Raising a lower bound with dressed operators: the π electrons of 1-azabutadiene with its C2–C3 bond stretched to 2.30 Å

1-azabutadiene (C₃H₅N, SMILES C=CC=N, with its heavy atoms numbered from the left), with its C2–C3 bond stretched from 1.46 to 2.30 Å. Bond lengths in Å: C1–C2 1.33; C3–N 1.26. We keep 4 electrons in 4 delocalized RHF/cc-pVDZ orbitals, named by their main parts, and freeze the other 26. Filled in the mean field: 1 = p(C3) + p(N), 2 = p(C1) + p(C2). Empty: 3 = p(C1) − p(C2) − p(C3) + p(N), 4 = p(C1) − p(C2) + p(C3) − p(N).

Let a_p and b_p remove an up and a down electron from orbital p, and E_pq = a_p†a_q + b_p†b_q. Then H = Σ h_pq E_pq + ½ Σ (pq|rs) (E_pq E_rs − δ_qr E_ps) is defined by these rounded integrals, with h_pq = h_qp and (pq|rs) = (qp|rs) = (rs|pq). Any others are set to zero. That can drop small repulsion integrals, apart from their mean field, which we add to h. With that and the rounding, this H is only a model of the active space. Energies are in millihartree.
h11 = −1283, h22 = −1149, h33 = −942, h44 = −876, h12 = 11, h14 = 7, h23 = 30, h24 = 35, h34 = 42
(11|11) = 495, (11|22) = 170, (11|33) = 392, (11|44) = 270, (22|22) = 439, (22|33) = 261, (22|44) = 371, (33|33) = 373, (33|44) = 321, (44|44) = 370
(12|12) = 14, (13|13) = 103, (14|14) = 46, (23|23) = 44, (24|24) = 92, (34|34) = 149
(11|12) = −51, (11|13) = 40, (11|14) = −20, (11|23) = −29, (11|24) = −10, (11|34) = −153, (22|12) = 40, (22|13) = −18, (22|14) = 5, (22|23) = 14, (22|24) = −8, (22|34) = 129, (33|12) = −20, (33|13) = 2, (33|14) = 2, (33|23) = −10, (33|24) = −7, (33|34) = −70, (44|12) = 15, (44|13) = −17, (44|14) = 7, (44|23) = −2, (44|24) = −19, (44|34) = 51
(12|13) = −14, (12|14) = 6, (12|23) = 5, (12|24) = −3, (12|34) = 42, (13|14) = −66, (13|23) = −8, (13|24) = 22, (13|34) = −11, (14|23) = 17, (14|24) = 4, (23|24) = 59, (23|34) = 20, (24|34) = 4

E₀ is the lowest energy of this finite-basis H for 4 electrons with total spin 0. ⟨H⟩ is linear in the moments γ_pq = ⟨E_pq⟩ and Γ(pq|rs) = ⟨E_pq E_rs⟩ − δ_qr γ_ps, the spin-free one- and two-electron reduced density matrices (RDMs). As H is real, we can take the state to be real, with γ_pq = γ_qp and Γ(pq|rs) = Γ(rs|pq) = Γ(qp|sr). Minimizing ⟨H⟩ over all values of the moments that meet a chosen set of necessary conditions is a semidefinite program, and gives a lower bound (the variational 2-RDM method, or bootstrap).

Our operators are the excitations E_pq, the triplet excitations M_pq = √6 b_p†a_q, the singlet pairs S_pq = b_q a_p + b_p a_q, the triplet pairs T_pq = √6 a_q a_p, the hole pairs S† and T†, and c_p = √2 a_p and c†. The square roots only clear fractions. Averaging a state over all directions of its spin leaves γ and Γ unchanged, so we always do so, for trial states too. Then γ and Γ determine the averages of our operators' products. Normal ordering gives
⟨M_pq†M_rs⟩ = 3δ_pr γ_qs − Γ(qp|rs) − 2Γ(qs|rp)
⟨S_pq†S_rs⟩ = Γ(pr|qs) + Γ(ps|qr)
⟨T_pq†T_rs⟩ = Γ(pr|qs) − Γ(ps|qr)
For holes, add 2δ_pq w_rs + 2δ_rs w_pq − δ_ps w_rq − δ_rq w_ps to each Γ(pq|rs), where w = δ − γ.

The N-representability conditions that we impose are:
- Sum rules, two for the number of electrons and one for the total spin: Σ γ_pp = 4, Σ_r Γ(pq|rr) = 3γ_pq and Σ_r Γ(pr|rq) = 0.
- Box bounds: 0 ≤ γ_pp ≤ 2, 0 ≤ Γ(pp|qq) ≤ 4, and any other γ is within ±1 and Γ within ±2.
- ⟨A†A⟩ ≥ 0 for each single operator A above.
- The square O†O has ⟨O†O⟩ ≥ 0 for every real combination O of the operators in a chosen basis, so that their moment matrix ⟨A†B⟩ is positive semidefinite. It has a block for each type of operator, and the constant 1 counts as type E. Complete blocks give the P (S, T), Q (S†, T†) and G (E, M) conditions.

This H is small enough to diagonalize, so we do that first. To make a trial state, we take the main kets of the exact lowest state, and optimize and round their amplitudes. This trial state, which we don't normalize, gives an upper bound. In its kets, pq creates the singlet pair a_p†b_q† + a_q†b_p†, and pp creates a_p†b_p†.
ψ = 500|11 22⟩ − 71|22 33⟩ − 66|11 44⟩ − 45|11 34⟩ + 44|22 34⟩ − 35|11 33⟩ − 29|22 44⟩ + 20|33 44⟩ + 12|12 34⟩ − 7|12 33⟩ − 5|13 22⟩ + 5|14 22⟩ + 4|12 44⟩ − 3|11 24⟩ − 2|13 24⟩
Its energy is U ≈ −3334.944, and its correlation energy, counted from its first ket, is 57. The orbitals hold 1.92, 1.92, 0.08 and 0.07 electrons, each rounded separately. By the gap we mean U minus the lower bound, and by a gain or loss a rise or fall of the lower bound. We also solve with complete blocks beforehand, and use that bound and E₀ to judge our progress and decide when to stop.

We start with the operators that act only within orbitals {1, 3} or {2, 4}:
Complete blocks: c, c†
Block E: 1, E11, E13, E22, E24, E31, E33, E42, E44
Block M: M11, M13, M22, M24, M31, M33, M42, M44
Block S: all but S12, S14, S23 and S34
Block S†: all but S12†, S14†, S23† and S34†
Block T: T13, T24
Block T†: T13†, T24†
The bound is then −7101.

The solver's cost grows with the size of the moment matrix, so here we add dressed operators: fixed combinations of up to 4 terms, each of which takes only one row. To find candidates, we take the matrix that each block would have if it were complete, as 1 − θ times its value at the minimizer plus θ times its value in ψ. We search it for small submatrices with a negative eigenvalue, and round the lowest eigenvectors of the most promising. There are three ways to use each: imposing only its own square, adding it to the basis as one operator, so that it can mix with the others in its block, and adding each of its terms separately. Each way includes the one before. At each step we try each candidate as one operator, and keep the one that gains most. Afterwards we compare the three ways for the winner and a random sample of the others. Choices are made before rounding, and ties or very near ties are broken arbitrarily. Gains, losses and computed bounds follow from the rounded gaps, so a very small gain or loss shows as zero. Moments, matrix entries, weights and other diagnostics are each rounded from unrounded values, so they can disagree in the last digits, or show as zero when small. Numbers are computed in floating point unless they are called proved. Proved bounds are rounded outwards, and the windows between them come from the printed numbers, as do percentages. By the minimizer we mean the optimal moments, taken near their analytic centre if they aren't unique.

The dual solution is a certificate: it writes ⟨H⟩ as the bound plus nonnegative terms, such as weighted squares. A term's slack is its value in ψ, so the slacks add up to the gap and show where the bound, or ψ, falls short. In a tight certificate, an operator's square can therefore have a large weight only if the operator nearly annihilates ψ. A certificate's split into squares isn't unique, so squares that we quote in different places can come from different splits.

Step 1. The gap is 3766. We try 16 candidates, and show 4.
The off-diagonal moments that lower the minimizer's energy most, relative to ψ, are Γ(11|34) = 2 (0.07 in ψ; coefficient −306 in ⟨H⟩, counting every term with this moment), Γ(22|34) = −2 (−0.07 in ψ; coefficient 258 in ⟨H⟩) and Γ(33|34) = 2 (−0.01 in ψ; coefficient −140 in ⟨H⟩).
The minimizer has Γ(13|41) = 2 (−0.03 in ψ; coefficient −132 in ⟨H⟩), Γ(11|34) = 2 (0.07 in ψ; coefficient −306 in ⟨H⟩), Γ(11|33) = 0.00, Γ(11|44) = 0.00, Γ(13|31) = 0.00 and Γ(14|41) = 0.00. For O = S13 − S14,
⟨O†O⟩ = [Γ(11|33) + Γ(13|31)] + [Γ(11|44) + Γ(14|41)] − 2[Γ(11|34) + Γ(13|41)] = 0.00 + 0.00 − 8.00 = −8.00, against 0.01 in ψ.
θ | O | ⟨O†O⟩ | in ψ | gain from its square | as one operator | as separate terms
0.7 | M11 + M14 − 0.9 M22 + 0.9 M34 | −45 | 0.2 | 175 | 559 | 2027
0 | M11 + M34 | −12 | 0.1 | 716 | 1309 | 1309
0 | S24 + 0.7 S14 + 0.7 S23 | −11 | <0.1 | 379 | 597 | 1418
0 | S13 − S14 | −8.0 | 0.01 | 995 | 1252 | 1252
We keep M11 + M34. Since M34 takes an electron from the nearly empty orbital 4, it nearly annihilates ψ, and its square averages to only 0.12 there.

Step 2. The gap is 2457. We try 17 candidates, and show 6.
Slack in each block or other part of the certificate, leaving out any that rounds to zero: box bounds 2354, E 16, M 56, S 5, S† 20, T† 1, c† 5.
Terms with most slack, taking at most one from each block: 268(2 − Γ(11|34)) has 518; 171(2 + Γ(22|34)) has 331; 132(2 − Γ(13|14)) has 242.
Off the diagonal, the energy is lowered most by Γ(11|34) = 2 (0.07 in ψ; coefficient −306 in ⟨H⟩), Γ(22|34) = −2 (−0.07 in ψ; coefficient 258 in ⟨H⟩), Γ(13|14) = 2 (0.17 in ψ; coefficient −132 in ⟨H⟩) and Γ(23|24) = −2 (−0.17 in ψ; coefficient 118 in ⟨H⟩).
The minimizer has γ14 = −0.80 (0.02 in ψ; coefficient 14 in ⟨H⟩) and Γ(12|24) = −2 (−0.02 in ψ; coefficient −6 in ⟨H⟩). For A = T12† and B = T24†,
⟨A†A⟩ = 6 − 3γ11 − 3γ22 + Γ(11|22) − Γ(12|21) = 0
⟨A†B⟩ = 3γ14 + Γ(12|24) − Γ(14|22) = −4, ⟨B†B⟩ = 6 − 3γ22 − 3γ44 + Γ(22|44) − Γ(24|42) = 0.54
So O = A + 0.9B has ⟨O†O⟩ = −6.8, against 0.07 in ψ.
θ | O | ⟨O†O⟩ | in ψ | gain from its square | as one operator | as separate terms
0 | E13 − 0.9 E12 | −4.2 | 0.12 | 15 | 547 | 547
0.7 | E11 − E22 − E34 − E43 | −15 | <0.1 | 750 | 913 | 917
0 | M11 + M14 + 0.8 M12 − 0.8 M44 | −42 | 0.3 | 203 | 650 | 1161
0.7 | S13 − S23 + 0.7 S33 − 0.6 S12 | −19 | 0.7 | 97 | 509 | 921
0 | T34 − 0.9 T13 | −6.8 | 0.07 | 31 | 34 | 34
0 | T12† + 0.9 T24† | −6.8 | 0.07 | 31 | 34 | 34
We keep E11 − E22 − E34 − E43. To see why E11 and E22 go together, note that E11|11 22⟩ = E22|11 22⟩. So this ket of ψ is annihilated by E11 − E22. Its square averages to 0.29 in ψ, against 3.8 for E11 alone.

Step 3. The gap is 1544. We try 17 candidates, and show 5.
Slack by part: box bounds 1461, E 21, M 35, S 2, S† 22, T 1, T† 1, c† 1.
Off the diagonal, the energy is lowered most by Γ(13|14) = 2 (0.17 in ψ; coefficient −132 in ⟨H⟩), Γ(23|24) = −2 (−0.17 in ψ; coefficient 118 in ⟨H⟩), Γ(11|12) = 2 (−0.01 in ψ; coefficient −102 in ⟨H⟩) and Γ(12|22) = −2 (0.01 in ψ; coefficient 80 in ⟨H⟩).
The minimizer has Γ(11|12) = 2 (−0.01 in ψ; coefficient −102 in ⟨H⟩) and Γ(12|22) = −2 (0.01 in ψ; coefficient 80 in ⟨H⟩). For A = S11†, B = S12†, C = S22† and D = S34†,
⟨A†A⟩ = 4 − 4γ11 + 2Γ(11|11) = 0.21
⟨A†B⟩ = −2γ12 + 2Γ(11|12) = 4, ⟨B†B⟩ = 2 − γ11 − γ22 + Γ(11|22) + Γ(12|21) = 0.41
⟨A†C⟩ = 2Γ(12|12) = 0.18, ⟨B†C⟩ = −2γ12 + 2Γ(12|22) = −4, ⟨C†C⟩ = 4 − 4γ22 + 2Γ(22|22) = 0.32
⟨A†D⟩ = 2Γ(13|14) = 4, ⟨B†D⟩ = Γ(13|24) + Γ(14|23) = −0.93, ⟨C†D⟩ = 2Γ(23|24) = −4, ⟨D†D⟩ = 2 − γ33 − γ44 + Γ(33|44) + Γ(34|43) = 1.34
So O = A − B − 0.9C − 0.9D has ⟨O†O⟩ = −29, against 0.5 in ψ.
θ | O | ⟨O†O⟩ | in ψ | gain from its square | as one operator | as separate terms
0 | E23 − 0.7 E11 + 0.7 E22 | −5.4 | 0.17 | 181 | 512 | 512
0.7 | E23 − 0.9 E11 + 0.9 E22 + 0.8 E12 | −12 | 0.3 | 343 | 651 | 1082
0 | M11 + M14 | −15 | 0.1 | 92 | 487 | 487
0 | S13 − S23 | −7.7 | 0.06 | 93 | 310 | 310
0 | S11† − S12† − 0.9 S22† − 0.9 S34† | −29 | 0.5 | 682 | 848 | 1032
We keep S11† − S12† − 0.9 S22† − 0.9 S34†. Since S12† puts an electron into the nearly full p(C1) + p(C2), it nearly annihilates ψ, and its square averages to only 0.0089 there.

Step 4. The gap is 696. We try 16 candidates, and show 5.
Slack by part: box bounds 617, E 16, M 33, S 4, S† 20, T 1, T† 1, c† 4.
Off the diagonal, the energy is lowered most by Γ(13|14) = 2 (0.17 in ψ; coefficient −132 in ⟨H⟩), Γ(23|24) = −2 (−0.17 in ψ; coefficient 118 in ⟨H⟩) and Γ(11|23) = 1.45 (0.00 in ψ; coefficient −58 in ⟨H⟩).
The minimizer has Γ(22|23) = −2 (0.00 in ψ; coefficient 28 in ⟨H⟩) and Γ(12|13) = 2 (0.00 in ψ; coefficient −28 in ⟨H⟩). For A = S23, B = S34, C = S11 and D = S22,
⟨A†A⟩ = Γ(22|33) + Γ(23|32) = 0.14
⟨A†B⟩ = Γ(23|34) + Γ(24|33) = −0.06, ⟨B†B⟩ = Γ(33|44) + Γ(34|43) = 0.01
⟨A†C⟩ = 2Γ(12|13) = 4, ⟨B†C⟩ = 2Γ(13|14) = 4, ⟨C†C⟩ = 2Γ(11|11) = 3.35
⟨A†D⟩ = 2Γ(22|23) = −4, ⟨B†D⟩ = 2Γ(23|24) = −4, ⟨C†D⟩ = 2Γ(12|12) = 0.15, ⟨D†D⟩ = 2Γ(22|22) = 3.09
So O = A + B − 0.8C + 0.8D has ⟨O†O⟩ = −22, against 3.9 in ψ.
θ | O | ⟨O†O⟩ | in ψ | gain from its square | as one operator | as separate terms
0 | E13 − E23 − 0.9 E21 + 0.9 E33 | −14 | 0.2 | 169 | 344 | 538
0.7 | E13 − 0.7 E23 − 0.6 E21 | −5.0 | 0.10 | 84 | 345 | 538
0 | M13 + M23 | −12 | 0.2 | 147 | 429 | 429
0 | S23 + S34 − 0.8 S11 + 0.8 S22 | −22 | 3.9 | 226 | 370 | 454
0 | S11† − S14† | −10 | 0.2 | 123 | 236 | 236
We keep M13 + M23.

Step 5. The gap is 267.1. We try 13 candidates, and show 6.
Slack by part: box bounds 197, E 16, M 31, S 4, S† 17, T 1, T† 1.
Terms with most slack: 32(2 − Γ(11|14)) has 63; 28(2 − Γ(12|13)) has 56; 22(2 + Γ(14|44)) has 45.
Off the diagonal, the energy is lowered most by Γ(11|14) = 2 (0.02 in ψ; coefficient −40 in ⟨H⟩), Γ(13|14) = 0.62 (0.17 in ψ; coefficient −132 in ⟨H⟩), Γ(12|13) = 2 (0.00 in ψ; coefficient −28 in ⟨H⟩) and Γ(13|41) = 0.26 (−0.03 in ψ; coefficient −132 in ⟨H⟩).
The minimizer has Γ(14|44) = −2 (0.00 in ψ; coefficient 14 in ⟨H⟩) and Γ(12|42) = 2 (0.00 in ψ; coefficient −6 in ⟨H⟩). For A = S14, B = S44, C = S11 and D = S22,
⟨A†A⟩ = Γ(11|44) + Γ(14|41) = 0.20
⟨A†B⟩ = 2Γ(14|44) = −4, ⟨B†B⟩ = 2Γ(44|44) = 0.63
⟨A†C⟩ = 2Γ(11|14) = 4, ⟨B†C⟩ = 2Γ(14|14) = −0.63, ⟨C†C⟩ = 2Γ(11|11) = 3.12
⟨A†D⟩ = 2Γ(12|42) = 4, ⟨B†D⟩ = 2Γ(24|24) = −0.85, ⟨C†D⟩ = 2Γ(12|12) = 0.23, ⟨D†D⟩ = 2Γ(22|22) = 3.09
So O = A + 0.6B − 0.4C − 0.4D has ⟨O†O⟩ = −9.0, against 1.6 in ψ.
θ | O | ⟨O†O⟩ | in ψ | gain from its square | as one operator | as separate terms
0 | E14 − E24 + 0.8 E12 + 0.7 E44 | −10 | 0.2 | 35.4 | 192.6 | 224.0
0 | E13 + E23 | −3.7 | 0.08 | 11.0 | 28.9 | 28.9
0 | M11 + M14 | −15 | 0.1 | 114.6 | 127.5 | 127.5
0 | S14 + 0.6 S44 − 0.4 S11 − 0.4 S22 | −9.0 | 1.6 | 57.7 | 129.3 | 129.3
0 | S11† − S14† | −10 | 0.2 | 118.0 | 142.8 | 142.8
0 | S11† − S23† | −7.6 | 0.19 | 52.9 | 79.7 | 79.7
We keep E14 − E24 + 0.8 E12 + 0.7 E44.

If a square averages to −v at the minimizer, forcing it up to zero should raise the bound by about kv²/2, where k is its stiffness. A new operator often gains more than that, since it allows other squares too. One extra solve gives the stiffness of every square: 1/k = gᵀ(∇²Φ)⁻¹g, where g is the gradient of that average with respect to the independent moments, and Φ = −μ Σ log det is the interior-point solver's barrier, summed over the blocks and scalar inequalities, at the central path's point with μ = gap/200. These estimates can be a poor guide, so we leave them out at steps where box bounds account for much of the gap, and out of a step's table if that has an estimate far above the gap.

Step 6. The gap is 74.5. We try 25 candidates, and show 5.
Slack by part: box bounds 6, E 17, M 30, S 5, S† 16, T 1.
The minimizer has Γ(12|44) = 1.37 (−0.01 in ψ; coefficient 30 in ⟨H⟩). For A = T14, B = T23, C = T24 and D = T12,
⟨A†A⟩ = Γ(11|44) − Γ(14|41) = 0.49
⟨A†B⟩ = Γ(12|43) − Γ(13|42) = −0.45, ⟨B†B⟩ = Γ(22|33) − Γ(23|32) = 0.25
⟨A†C⟩ = Γ(12|44) − Γ(14|42) = 0.38, ⟨B†C⟩ = Γ(22|34) − Γ(23|42) = 0.13, ⟨C†C⟩ = Γ(22|44) − Γ(24|42) = 0.25
⟨A†D⟩ = Γ(11|24) − Γ(12|41) = −0.38, ⟨B†D⟩ = Γ(12|23) − Γ(13|22) = −0.19, ⟨C†D⟩ = Γ(12|24) − Γ(14|22) = 0.21, ⟨D†D⟩ = Γ(11|22) − Γ(12|21) = 4.49
So O = A + B − 0.9C + 0.2D has ⟨O†O⟩ = −1.0, against 0.73 in ψ.
θ | O | ⟨O†O⟩ | in ψ | k | kv²/2 | gain from its square | as one operator | as separate terms
0 | S11† − S14† | −5.8 | 0.19 | 0.79 | 13 | 6.2 | 32.3 | 32.3
0 | T14 + T23 − 0.9 T24 + 0.2 T12 | −1.0 | 0.73 | 1.0 | 0.5 | 0.4 | 0.9 | 1.4
0 | T14† + T23† + 0.9 T13† + 0.2 T34† | −1.0 | 0.73 | 1.0 | 0.5 | 0.4 | 0.9 | 1.4
0.7 | T12† − 0.9 T13† + 0.4 T14† | −0.54 | 0.017 | 16 | 2.3 | 3.1 | 3.5 | 3.8
0.7 | T12† − 0.9 T13† | −0.48 | 0.063 | 16 | 1.8 | 2.5 | 3.3 | 3.3
We keep S11† − S14†.

Step 7. The gap is 42.2. We try 21 candidates, and show 6.
Terms with most slack: the square of E14 + 0.8 E12 + 0.7 E44 − 1.99 + … with weight 40 has 10; the square of M33 − 0.8 M24 − 0.43 M23 + 0.23 M34 + … with weight 29 has 7; the square of S22† + 0.48 S12† + 0.43 S34† − 0.39 S13† + … with weight 57 has 4.4.
The minimizer has γ23 = −0.24 (0.00 in ψ; coefficient 60 in ⟨H⟩) and γ12 = −0.15 (0.00 in ψ; coefficient 22 in ⟨H⟩). For A = T13†, B = T12† and C = T23†,
⟨A†A⟩ = 6 − 3γ11 − 3γ33 + Γ(11|33) − Γ(13|31) = 0.10
⟨A†B⟩ = −3γ23 + Γ(11|23) − Γ(12|31) = 0.32, ⟨B†B⟩ = 6 − 3γ11 − 3γ22 + Γ(11|22) − Γ(12|21) = 0.22
⟨A†C⟩ = −3γ12 + Γ(12|33) − Γ(13|32) = 0.22, ⟨B†C⟩ = 3γ13 + Γ(12|23) − Γ(13|22) = −0.22, ⟨C†C⟩ = 6 − 3γ22 − 3γ33 + Γ(22|33) − Γ(23|32) = 0.24
So O = A − 0.9B − 0.7C has ⟨O†O⟩ = −0.77, against 0.14 in ψ.
θ | O | ⟨O†O⟩ | in ψ | k | kv²/2 | gain from its square | as one operator | as separate terms
0 | M13 + M21 − 0.2 M31 | −3.7 | 0.28 | 1.2 | 8.2 | 6.8 | 19.6 | 19.6
0 | S23 − 0.3 S11 | −0.43 | 0.40 | 26 | 2.4 | 2.4 | 7.3 | 7.3
0 | S23† − 0.9 S11† | −2.2 | 0.17 | 3.1 | 7.5 | 6.4 | 15.2 | 15.2
0.7 | S23† − 0.9 S11† − 0.2 S33† | −2.4 | 0.12 | 3.1 | 8.9 | 7.5 | 15.2 | 15.2
0 | T13† − 0.9 T12† − 0.7 T23† | −0.77 | 0.14 | 12 | 3.6 | 5.2 | 7.0 | 7.6
0.7 | T12† − T13† + 0.7 T23† + 0.6 T14† | −1.1 | 0.05 | 11 | 6.7 | 9.9 | 11.2 | 12.7
We keep M13 + M21 − 0.2 M31. Note that M13|22 33⟩ = −M31|11 22⟩. These kets have amplitudes −71 and 500 in ψ, so they cancel in M13 − 0.14 M31. Its square averages to 0.051 in ψ, against 0.17 for M13 alone.

Step 8. The gap is 22.62. We try 22 candidates, and show 6.
Slack by part: E 3.6, M 9.4, S 1.9, S† 6.3, T 0.7, T† 0.7.
Off the diagonal, the energy is lowered most by Γ(23|24) = −0.27 (−0.17 in ψ; coefficient 118 in ⟨H⟩), Γ(34|43) = −0.04 (0.03 in ψ; coefficient 149 in ⟨H⟩), Γ(12|43) = −0.14 (−0.02 in ψ; coefficient 84 in ⟨H⟩) and Γ(24|24) = −0.35 (−0.25 in ψ; coefficient 92 in ⟨H⟩).
The minimizer has Γ(23|44) = −0.17 (0.00 in ψ; coefficient −4 in ⟨H⟩), Γ(24|43) = 0.12 (0.00 in ψ; coefficient 8 in ⟨H⟩), Γ(22|44) = 0.04, Γ(24|42) = −0.01, Γ(33|44) = 0.12 and Γ(34|43) = −0.04. For O = T24 + 0.8 T34,
⟨O†O⟩ = [Γ(22|44) − Γ(24|42)] + 0.64[Γ(33|44) − Γ(34|43)] + 1.6[Γ(23|44) − Γ(24|43)] = 0.05 + 0.10 − 0.46 = −0.31, against 0.072 in ψ.
θ | O | ⟨O†O⟩ | in ψ | k | kv²/2 | gain from its square | as one operator | as separate terms
0 | S23 + 0.8 S44 + 0.2 S22 | −0.38 | 0.10 | 14 | 1.0 | 1.24 | 2.84 | 2.84
0 | S23 + 0.7 S44 | −0.22 | 0.094 | 20 | 0.48 | 0.65 | 2.84 | 2.84
0.7 | S23 + S44 + 0.2 S22 | −0.45 | 0.086 | 9.2 | 0.93 | 1.20 | 2.84 | 2.84
0 | S12† − 0.9 S13† − 0.5 S24† + 0.4 S11† | −0.26 | 0.034 | 36 | 1.2 | 1.51 | 6.16 | 6.16
0.7 | S12† − 0.8 S13† − 0.5 S24† + 0.3 S11† | −0.23 | 0.024 | 56 | 1.5 | 1.60 | 6.16 | 6.16
0 | T24 + 0.8 T34 | −0.31 | 0.072 | 25 | 1.2 | 1.55 | 2.06 | 2.06
We keep S12† − 0.9 S13† − 0.5 S24† + 0.4 S11†.

Step 9. The gap is 16.46. We try 20 candidates, and show 6.
Slack by part: E 3.5, M 6.2, S 0.9, S† 4.9, T 0.5, T† 0.5.
Terms with most slack: the square of M33 + 0.78 M11 + 0.45 M34 + 0.33 M44 + … with weight 33 has 3.5; the square of E34 + E43 − 0.92 E11 + 0.78 + … with weight 61 has 2.9.
Off the diagonal, the energy is lowered most by Γ(34|43) = −0.05 (0.03 in ψ; coefficient 149 in ⟨H⟩), Γ(12|43) = −0.13 (−0.02 in ψ; coefficient 84 in ⟨H⟩), Γ(13|24) = −0.22 (−0.06 in ψ; coefficient 44 in ⟨H⟩) and Γ(33|34) = 0.03 (−0.01 in ψ; coefficient −140 in ⟨H⟩).
The minimizer has γ12 = 0.030 (0.003 in ψ; coefficient 22 in ⟨H⟩), γ11 = 1.894 (1.922 in ψ), γ22 = 1.875 (1.92 in ψ), Γ(11|11) = 1.888, Γ(11|12) = −0.014, Γ(11|22) = 3.65 and Γ(12|21) = −1.82. For O = M11 − 0.6 M12,
⟨O†O⟩ = [3γ11 − 3Γ(11|11)] + 0.36[3γ22 − 2Γ(11|22) − Γ(12|21)] − 1.2[3γ12 − 3Γ(11|12)] = 0.018 + 0.052 − 0.158 = −0.088, against 0.048 in ψ.
θ | O | ⟨O†O⟩ | in ψ | k | kv²/2 | gain from its square | as one operator | as separate terms
0 | E12 + 0.9 E21 + 0.9 E34 + 0.9 E43 | −0.36 | 0.24 | 30 | 1.9 | 1.77 | 4.63 | 5.31
0.7 | E13 − 0.6 E14 + 0.2 E31 − 0.14 E41 | −0.018 | 0.0043 | 1100 | 0.18 | 0.21 | 3.79 | 6.25
0 | M11 − 0.6 M12 | −0.088 | 0.048 | 94 | 0.36 | 0.41 | 1.99 | 1.99
0 | T14† + 0.9 T23† + 0.5 T24† | −0.30 | 0.14 | 18 | 0.81 | 0.60 | 0.77 | 0.78
0 | T14† + 0.9 T23† | −0.19 | 0.22 | 20 | 0.36 | 0.27 | 0.77 | 0.78
0.7 | T24† + 0.9 T23† + 0.7 T14† + 0.4 T12† | −0.29 | 0.035 | 18 | 0.76 | 0.71 | 0.89 | 0.91
We keep E12 + 0.9 E21 + 0.9 E34 + 0.9 E43.

Step 10. The gap is 11.83. We try 15 candidates, and show 5.
Slack by part: E 3.1, M 5.0, S 0.6, S† 3.1.
Off the diagonal, the energy is lowered most by Γ(34|43) = −0.03 (0.03 in ψ; coefficient 149 in ⟨H⟩), Γ(11|23) = 0.12 (0.00 in ψ; coefficient −58 in ⟨H⟩), Γ(24|24) = −0.31 (−0.25 in ψ; coefficient 92 in ⟨H⟩) and Γ(14|23) = −0.19 (−0.04 in ψ; coefficient 34 in ⟨H⟩).
The minimizer has Γ(12|43) = −0.07 (−0.02 in ψ; coefficient 84 in ⟨H⟩) and Γ(13|42) = −0.019 (0.013 in ψ; coefficient 44 in ⟨H⟩). For A = S23†, B = S14†, C = S24† and D = S11†,
⟨A†A⟩ = 2 − γ22 − γ33 + Γ(22|33) + Γ(23|32) = 0.07
⟨A†B⟩ = Γ(12|43) + Γ(13|42) = −0.093, ⟨B†B⟩ = 2 − γ11 − γ44 + Γ(11|44) + Γ(14|41) = 0.04
⟨A†C⟩ = −γ34 + Γ(22|34) + Γ(23|42) = −0.06, ⟨B†C⟩ = −γ12 + Γ(12|44) + Γ(14|42) = −0.02, ⟨C†C⟩ = 2 − γ22 − γ44 + Γ(22|44) + Γ(24|42) = 0.03
⟨A†D⟩ = 2Γ(12|13) = 0.08, ⟨B†D⟩ = −2γ14 + 2Γ(11|14) = 0.02, ⟨C†D⟩ = 2Γ(12|14) = −0.01, ⟨D†D⟩ = 4 − 4γ11 + 2Γ(11|11) = 0.19
So O = A + 0.9B + 0.6C − 0.3D has ⟨O†O⟩ = −0.19, against 0.051 in ψ.
θ | O | ⟨O†O⟩ | in ψ | k | kv²/2 | gain from its square | as one operator | as separate terms
0 | E24 + 0.9 E23 + 0.3 E42 + 0.2 E32 | −0.055 | 0.021 | 490 | 0.74 | 0.69 | 4.91 | 5.08
0.7 | S34 − 0.8 S33 − 0.2 S11 + 0.1 S12 | −0.12 | 0.006 | 210 | 1.5 | 1.56 | 4.14 | 4.60
0 | S34 − 0.6 S33 − 0.2 S11 + 0.2 S12 | −0.12 | 0.044 | 280 | 2.0 | 1.72 | 3.26 | 4.60
0.7 | S24 + 0.8 S23 + 0.4 S14 | −0.074 | 0.0032 | 330 | 0.90 | 0.82 | 1.12 | 2.34
0 | S23† + 0.9 S14† + 0.6 S24† − 0.3 S11† | −0.19 | 0.051 | 96 | 1.7 | 1.25 | 3.12 | 3.12
We keep E24 + 0.9 E23 + 0.3 E42 + 0.2 E32. Note that E24|11 44⟩ = E42|11 22⟩. These kets have amplitudes −66 and 500 in ψ, so they cancel in E24 + 0.13 E42. Its square averages to 0.018 in ψ, against 0.052 for E24 alone.

Step 11. The gap is 6.92. We try 18 candidates, and show 6.
The minimizer has γ12 = 0.035 (0.003 in ψ; coefficient 22 in ⟨H⟩) and γ34 = 0.020 (0.000 in ψ; coefficient 84 in ⟨H⟩). For A = T23†, B = T24† and C = T14†,
⟨A†A⟩ = 6 − 3γ22 − 3γ33 + Γ(22|33) − Γ(23|32) = 0.05
⟨A†B⟩ = −3γ34 + Γ(22|34) − Γ(23|42) = −0.09, ⟨B†B⟩ = 6 − 3γ22 − 3γ44 + Γ(22|44) − Γ(24|42) = 0.09
⟨A†C⟩ = Γ(12|43) − Γ(13|42) = −0.07, ⟨B†C⟩ = −3γ12 + Γ(12|44) − Γ(14|42) = −0.07, ⟨C†C⟩ = 6 − 3γ11 − 3γ44 + Γ(11|44) − Γ(14|41) = 0.10
So O = A + 0.8B + 0.7C has ⟨O†O⟩ = −0.16, against 0.054 in ψ.
θ | O | ⟨O†O⟩ | in ψ | k | kv²/2 | gain from its square | as one operator | as separate terms
0 | S34 − 0.7 S33 − 0.2 S11 + 0.2 S12 | −0.11 | 0.038 | 190 | 1.1 | 1.53 | 2.65 | 3.41
0.7 | S34 − 0.8 S33 − 0.2 S11 + 0.1 S12 | −0.091 | 0.0062 | 190 | 0.79 | 1.34 | 2.94 | 3.41
0.7 | S24† + 0.9 S23† + 0.4 S14† − 0.1 S11† | −0.034 | 0.0038 | 690 | 0.40 | 0.47 | 0.80 | 0.80
0.7 | T13 − 0.9 T14 − 0.4 T23 | −0.12 | 0.007 | 77 | 0.55 | 0.67 | 1.29 | 1.35
0 | T23† + 0.8 T24† + 0.7 T14† | −0.16 | 0.054 | 26 | 0.33 | 0.39 | 0.97 | 1.35
0.7 | T24† + 0.9 T23† + 0.4 T14† | −0.12 | 0.007 | 77 | 0.55 | 0.67 | 1.29 | 1.35
We keep S34 − 0.8 S33 − 0.2 S11 + 0.1 S12. Note that S33|22 33⟩ = S11|11 22⟩. These kets have amplitudes −71 and 500 in ψ, so they cancel in S33 + 0.14 S11. Its square averages to 0.023 in ψ, against 0.10 for S33 alone.

Step 12. The gap is 3.98. We try 24 candidates, and show 6.
Slack by part: E 1.05, M 1.74, S 0.31, S† 0.88.
Terms with most slack: the square of M11 + 0.68 M33 + 0.54 M44 − 0.21 M34 + … with weight 86 has 1.0; the square of E11 − 0.76 E23 − 0.73 E34 − 0.93 + … with weight 30 has 0.5.
θ | O | ⟨O†O⟩ | in ψ | k | kv²/2 | gain from its square | as one operator | as separate terms
0 | E34 + 0.9 E12 − 0.8 E21 − 0.8 E43 | −0.16 | 0.23 | 11 | 0.14 | 0.10 | 0.85 | 1.01
0 | E12 + E34 − 0.5 E43 | −0.067 | 0.16 | 41 | 0.09 | 0.07 | 0.73 | 1.01
0 | M34 + 0.8 M43 + 0.5 M44 | −0.19 | 0.008 | 64 | 1.2 | 1.06 | 1.97 | 1.97
0 | M34 + 0.8 M43 | −0.12 | 0.054 | 68 | 0.49 | 0.35 | 1.97 | 1.97
0 | S23† + 0.8 S14† + 0.7 S24† | −0.048 | 0.029 | 330 | 0.38 | 0.33 | 0.84 | 0.84
0 | T13 − T23 − 0.9 T14 − 0.8 T24 | −0.32 | 0.010 | 7.6 | 0.39 | 0.24 | 0.28 | 1.13
We keep M34 + 0.8 M43 + 0.5 M44.

With 12 dressed operators, the bound is −3336.949 and the gap is 2.005. We stop here to keep the program small. The operators' squares alone would leave a gap of 816, and their separate terms (16 new operators) would leave 1.300.
For comparison, a greedy search with up to 12 plain operators picks these, with the gap after each: E34 → 2118; E23 → 1202; E12 → 664; M14 → 228.4; E14 → 141.4; S34 → 74.5; E43 → 43.6; E41 → 26.14; E32 → 15.50; E21 → 10.91; S34† → 5.36; T23 → 4.33.

Completing every block, which gives all of P, Q and G, would leave a gap of 0.126. Adding the T1 and T2 conditions as well, ⟨O†O + OO†⟩ ≥ 0 for every cubic O, would leave 0.084.

The sum-of-squares certificate for the conditions that we chose, rounded to rational numbers and verified in exact arithmetic, proves E₀ ≥ −3336.949. These are some of its main squares:
weight | operator | slack
133 | E11 + 0.64 E33 − 0.63 E34 − 1.46 + … | 0.24
85 | S11† − 0.18 S34† + 0.14 S33† − 0.12 S14† + … | 0.20
66 | S13† − 0.65 S14† + 0.17 S11† − 0.15 S12† + … | 0.12
31 | M33 − 0.7 M34 + 0.51 M44 − 0.51 M43 + … | 0.15
30 | S44 + 0.85 S33 + 0.2 S22 + 0.18 S11 + … | 0.02
23 | S22† + 0.28 S12† + 0.21 S34† − 0.14 S14† + … | 0.04
Note that S11†|22 33⟩ = S33†|11 22⟩. These kets have amplitudes −71 and 500 in ψ, so they cancel in S11† + 0.14 S33†. Its square averages to 0.072 in ψ, against 0.15 for S11† alone.

With the trial state, we have proved −3336.949 ≤ E₀ ≤ −3334.943, a window of 2.006, or 3.5% of ψ's correlation energy. Our earlier diagonalization gave E₀ ≈ −3335.028, so the lower bound is off by 1.921 and the upper by 0.085.